Building Bazley's bound for ¹Σg⁺, ³Σu⁺ and ¹Σu⁺ in two electrons on four charges 3/4 (line, R = 2.5 bohr)

Two electrons move in the continuum around fixed point charges: X(1), X(2), X(3) and X(4) lie on a line in that order, with spacing R, where R = 2.5. In atomic units Ĥ = h₁ + h₂ + 1/r₁₂, with h = −∇²/2 − (3/4)/r_X(1) − (3/4)/r_X(2) − (3/4)/r_X(3) − (3/4)/r_X(4). Energies omit the Coulomb energy among the centres, 3·(9/16)/2.5 + 2·(9/16)/5 + (9/16)/7.5 = 0.975. The point group is D∞h, of whose rotations about the z axis only multiples of 45° are used to sort the states. In each of the sectors ¹Σg⁺ (totally symmetric), ³Σu⁺ (transforming like z) and ¹Σu⁺, the levels are E₀ ≤ E₁ ≤ …, with each multiplet counted once. Which configurations carry the lower bound on E₀?

Bounds are rounded outwards (lower ones down, upper ones up). Gaps and percentages come from the printed numbers.

The states of h below −0.217 are counted by the eigenvalues above 1 of its Birman–Schwinger kernel. Expanding that in 1540 Sturmians, with a bound on the rest, shows that eigenvalue number 28 is at most 0.99, so there are only 27: 5×σg + 4×σu + 3×πu + 2×πg + 2×δg + δu + φu. Gaussian orbitals |i⟩ approximate those, and πu + σu + σg + πg more, marked °, allow for correlation. Bounds on their residuals prove h ≥ Σ eᵢ|i⟩⟨i| − 0.217(1 − P), where P projects on all 33. These are the main ones used below, with their radius about the centre of charge, their mean inverse distance from each kind of centre (which shows where they sit) and their e:

orbital | √⟨r²⟩ | ⟨1/r_X(1)⟩ | ⟨1/r_X(2)⟩ | e
1σg | 2.19 | 0.31 | 0.65 | −1.0756
1σu | 3.15 | 0.42 | 0.49 | −0.9083
2σg | 3.90 | 0.48 | 0.36 | −0.7165
1πu | 3.50 | 0.24 | 0.34 | −0.5813
2σu | 4.2 | 0.38 | 0.45 | −0.5431
3σg | 4.7 | 0.21 | 0.28 | −0.4619
1πg | 4.6 | 0.25 | 0.26 | −0.4469
3σu | 6.2 | 0.24 | 0.19 | −0.3536
4σg | 7.2 | 0.20 | 0.19 | −0.3302
5σg | 8.4 | 0.14 | 0.17 | −0.2659
6σg° | 5.4 | 0.23 | 0.56 | −0.1120

Without repulsion a configuration has its bare energy, the sum of its e. A state with an electron outside P is only known to lie above −1.0756 − 0.217 = −1.2926, a ceiling on every bound from these orbitals. Bazley's projection restores part of the repulsion: by Cauchy–Schwarz, 1/r₁₂ is at least the operator that is (Q r₁₂ Q)⁻¹ on a set Q of configurations and 0 elsewhere, so that replacement lowers every level. A bound is set either by an eigenvalue of the matrix inside Q or by something left outside. Q starts from the lowest configuration. Each later step adds the lowest one outside if that holds the bound down, and otherwise the one that gains most at that step. The first few give a certificate: with their bare energies D on a diagonal and a rounded matrix M ≥ Q r₁₂ Q, completing squares in D + M⁻¹ − x leaves as many negative ones as there are eigenvalues below x. That is done with the exact M⁻¹ and shown rounded, without terms under 0.0005, and rounding M and x can leave it a little below the table's row for the same configurations. The conclusions use each table's last row, and not these short certificates.

¹Σg⁺ has 6·7/2 (σg⊗σg) + 5·6/2 (σu⊗σu) + 4·5/2 (πu⊗πu) + 3·4/2 (πg⊗πg) + 2·3/2 (δg⊗δg) + 1·2/2 (δu⊗δu) + 1·2/2 (φu⊗φu) = 57 configurations. From above, 256 correlated Gaussians give −1.7783, which leaves 0.3729 to recover from bare (1σg)².

added to Q | its bare energy | bound set by | E₀ ≥ | recovered
(1σg)² | −1.0756 − 1.0756 = −2.1512 | (1σu)² | −1.8166 | 89.7%
(1σu)² | −0.9083 − 0.9083 = −1.8166 | Q's matrix | −1.7942 | 95.7%
1σg 3σg | −1.0756 − 0.4619 = −1.5375 | 1σg 2σg | −1.7921 | 96.3%
1σg 2σg | −1.0756 − 0.7165 = −1.7921 | Q's matrix | −1.7919 | 96.4%
(1πu)² | −0.5813 − 0.5813 = −1.1626 | Q's matrix | −1.7903 | 96.8%
1σg 6σg° | −1.0756 − 0.1120 = −1.1876 | Q's matrix | −1.7896 | 97.0%
1σg 5σg | −1.0756 − 0.2659 = −1.3415 | Q's matrix | −1.7888 | 97.2%
all 57 |  | Q's matrix | −1.7846 | 98.3%

For the first three, with x = −1.793:

rows of M | rows of M⁻¹, to four decimals | diagonal of D + M⁻¹ − x
2.79  −0.80  −0.42 | 0.3866  0.0796  0.0353 | 0.0284
−0.80  3.94  −0.12 | 0.0796  0.2704  0.0135 | 0.2468
−0.42  −0.12  4.87 | 0.0353  0.0135  0.2087 | 0.4642

The quadratic form is about 0.464(v₃ + 0.076v₁ + 0.029v₂)² + 0.246(v₂ + 0.319v₁)² + 0.0006v₁². Outside Q nothing is below 1σg 2σg at −1.7921, so E₀ ≥ −1.793, against the table's −1.7921.

³Σu⁺ has 6·5 (σg⊗σu) + 4·3 (πu⊗πg) + 2·1 (δg⊗δu) = 44 configurations. From above, 256 correlated Gaussians give −1.7360, which leaves 0.2479 to recover from bare 1σg 1σu.

added to Q | its bare energy | bound set by | E₀ ≥ | recovered
1σg 1σu | −1.0756 − 0.9083 = −1.9839 | Q's matrix | −1.7501 | 94.3%
1σu 2σg | −0.9083 − 0.7165 = −1.6248 | Q's matrix | −1.7442 | 96.7%
1σg 2σu | −1.0756 − 0.5431 = −1.6187 | Q's matrix | −1.7423 | 97.5%
2σg 2σu | −0.7165 − 0.5431 = −1.2596 | Q's matrix | −1.7414 | 97.8%
1πu 1πg | −0.5813 − 0.4469 = −1.0282 | Q's matrix | −1.7410 | 98.0%
1σu 4σg | −0.9083 − 0.3302 = −1.2385 | Q's matrix | −1.7408 | 98.1%
1σu 3σg | −0.9083 − 0.4619 = −1.3702 | Q's matrix | −1.7406 | 98.1%
all 44 |  | Q's matrix | −1.7395 | 98.6%

For the first three, with x = −1.743:

rows of M | rows of M⁻¹, to four decimals | diagonal of D + M⁻¹ − x
4.28  −1.21  0.72 | 0.2537  0.0514  −0.0328 | 0.0128
−1.21  5.45  −0.82 | 0.0514  0.1993  0.0295 | 0.3175
0.72  −0.82  4.29 | −0.0328  0.0295  0.2442 | 0.3685

The quadratic form is about 0.369(v₃ − 0.089v₁ + 0.080v₂)² + 0.315(v₂ + 0.171v₁)² + 0.0006v₁². Outside Q nothing is below 1σg 3σu at −1.4292, so E₀ ≥ −1.743, against the table's −1.7423.

¹Σu⁺ has 6·5 (σg⊗σu) + 4·3 (πu⊗πg) + 2·1 (δg⊗δu) = 44 configurations. From above, 256 correlated Gaussians give −1.5937, which leaves 0.3902 to recover from bare 1σg 1σu.

added to Q | its bare energy | bound set by | E₀ ≥ | recovered
1σg 1σu | −1.0756 − 0.9083 = −1.9839 | 1σu 2σg | −1.6248 | 92.0%
1σu 2σg | −0.9083 − 0.7165 = −1.6248 | 1σg 2σu | −1.6187 | 93.6%
1σg 2σu | −1.0756 − 0.5431 = −1.6187 | Q's matrix | −1.6118 | 95.4%
1πu 1πg | −0.5813 − 0.4469 = −1.0282 | Q's matrix | −1.6098 | 95.9%
1σu 3σg | −0.9083 − 0.4619 = −1.3702 | Q's matrix | −1.6084 | 96.2%
1σu 6σg° | −0.9083 − 0.1120 = −1.0203 | Q's matrix | −1.6078 | 96.4%
1σu 5σg | −0.9083 − 0.2659 = −1.1742 | Q's matrix | −1.6071 | 96.6%
all 44 |  | Q's matrix | −1.6025 | 97.7%

For the first four, with x = −1.612:

rows of M | rows of M⁻¹, to four decimals | diagonal of D + M⁻¹ − x
2.69  −0.47  0.94  −0.33 | 0.4098  0.0286  −0.0845  0.0285 | 0.0379
−0.47  3.42  −1.15  −0.08 | 0.0286  0.3246  0.0836  0.0087 | 0.3118
0.94  −1.15  4.15  −0.06 | −0.0845  0.0836  0.2833  −0.0009 | 0.2766
−0.33  −0.08  −0.06  4.65 | 0.0285  0.0087  −0.0009  0.2172 | 0.8010

The quadratic form is about 0.801(v₄ + 0.036v₁ + 0.011v₂ − 0.001v₃)² + 0.312(v₂ + 0.091v₁ + 0.268v₃)² + 0.254(v₃ − 0.362v₁)² + 0.0010v₁². Outside Q nothing is below 1σg 3σu at −1.4292, so E₀ ≥ −1.612, against the table's −1.6098.

Taking out of the full Q every configuration with an orbital of one symmetry lowers the bounds by:

orbitals | ¹Σg⁺ | ³Σu⁺ | ¹Σu⁺
σg | 0.3666 (to bare (1σg)²) | 0.2444 (to bare 1σg 1σu) | 0.3814 (to bare 1σg 1σu)
σu | 0.0320 (to bare (1σu)²) | 0.2444 (to bare 1σg 1σu) | 0.3814 (to bare 1σg 1σu)
πu | 0.0040 | 0.0009 | 0.0046
πg | 0.0003 | 0.0009 | 0.0046
δg | under 0.0001 | under 0.0001 | under 0.0001
δu | under 0.0001 | under 0.0001 | under 0.0001
φu | under 0.0001 | unused | unused

The full bounds took 38 s. In the vector that attains each (uncertified), the slack comes from the projected repulsion and from replacing h by e. Those two parts reach from the unrounded bound up to that vector's own true energy, and so need not add up to the gap to the Gaussians' upper bound. That gap is also given relative to the ionization energy (the ion's ground energy, from a separate trial function, less this level's upper bound: −1.075 + 1.778 = 0.703 for ¹Σg⁺, −1.075 + 1.736 = 0.661 for ³Σu⁺, −1.075 + 1.593 = 0.518 for ¹Σu⁺).

sector | leading weights | true − projected repulsion | ⟨h₁ + h₂⟩ − bare | gap
¹Σg⁺ | (1σg)² 0.799, (1σu)² 0.107, 1σg 2σg 0.085 | 0.3017 − 0.2937 = 0.0080 | 0.0014 | 0.0063 (0.90%)
³Σu⁺ | 1σg 1σu 0.952, 1σu 2σg 0.034, 1σg 2σu 0.011 | 0.2300 − 0.2269 = 0.0031 | 0.0012 | 0.0035 (0.53%)
¹Σu⁺ | 1σg 1σu 0.814, 1σg 2σu 0.137, 1σu 2σg 0.039 | 0.3238 − 0.3106 = 0.0132 | 0.0013 | 0.0088 (1.7%)